Ground state of 4 logarithmic charges on the interval (−2, 3) beside 3 fixed charges

4 classical unit charges move on the interval (−2, 3), with the pair energy −ln|x − x′|. Each also has the energy U(x) = −(3/2) ln|x + 2| − (1/2) ln|x| − ln|x − 3|, from a charge 3/2 fixed at −2, a charge 1/2 fixed at 0 and a charge 1 fixed at 3. Find the lowest energy E₀, and how many charges lie on each side of 0.

Bounds, including the cost of any other n, are rounded outwards (lower ones down, upper ones up). Gaps come from the printed bounds.

With the order fixed, and the number n of charges left of 0, every term is convex, so the energy lies above its tangent plane and a stationary point is that sector's minimum. Following Stieltjes, let y = Π(x − x_i). The force on x_i from the other mobile charges is y″/(2y′), and must equal U′ = −(3/2)/(x + 2) − (1/2)/x − 1/(x − 3). So (x³ − x² − 6x)y″ + (6x² − 6x − 6)y′ vanishes at all 4 zeros of y, and is a multiple of y. The leading power fixes the factor as 36x + λ, with λ still free.

Moving 36xy to the left leaves a tridiagonal eigenvalue problem for λ:
1 ↦ −36x
x ↦ −30x² − 6x − 6
x² ↦ −22x³ − 14x² − 24x
x³ ↦ −12x⁴ − 24x³ − 54x²
x⁴ ↦ −36x⁴ − 96x³
The leading minors of λ minus this matrix, by the three-term recursion, are
λ
λ² + 6λ − 216
λ³ + 20λ² − 852λ − 3024
λ⁴ + 44λ³ − 1560λ² − 30600λ + 184032
λ⁵ + 80λ⁴ − 1128λ³ − 109800λ² + 63936λ + 10108800

The last has 5 real roots. Each gives a y with a different n, as isolating its zeros in interval arithmetic shows, so every sector is covered. Σx and E use the unrounded zeros.
λ | Σx | zeros | n | E, at least
−75.985 | −3.332 | −1.621, −1.084, −0.519, −0.109 | 4 | −2.5347
−38.381 | −0.198 | −1.509, −0.832, −0.202, 2.345 | 3 | −8.4354
−10.191 | 2.151 | −1.363, −0.491, 1.484, 2.52 | 2 | −11.0240
9.779 | 3.815 | −1.175, 0.658, 1.738, 2.595 | 1 | −11.262549
34.779 | 5.898 | 0.253, 1.042, 1.943, 2.66 | 0 | −9.2778
Each sector attains its E, so −11.262549 ≤ E₀ ≤ −11.262548, with n = 1. Any other n costs at least 0.23 more. For n = 1, y ≈ x⁴ − 3.815x³ + 1.494x² + 5.683x − 3.487.

Cluster bounds, for comparison. Averaging over all subsets of m charges, E is 12/(m(m − 1)) times the mean energy of a subset in the weaker field tU, with t = (m − 1)/3. The same equation gives a subset's minimum. The last column is the gap per pair, relative to the unit coupling.
m | t | best positions | minimum | factor | lower bound | gap
2 | 1/3 | −1.065, 2.312 | −2.40708 | 6 | −14.443 | 53%
3 | 2/3 | −1.145, 1.106, 2.504 | −6.21348 | 2 | −12.427 | 19%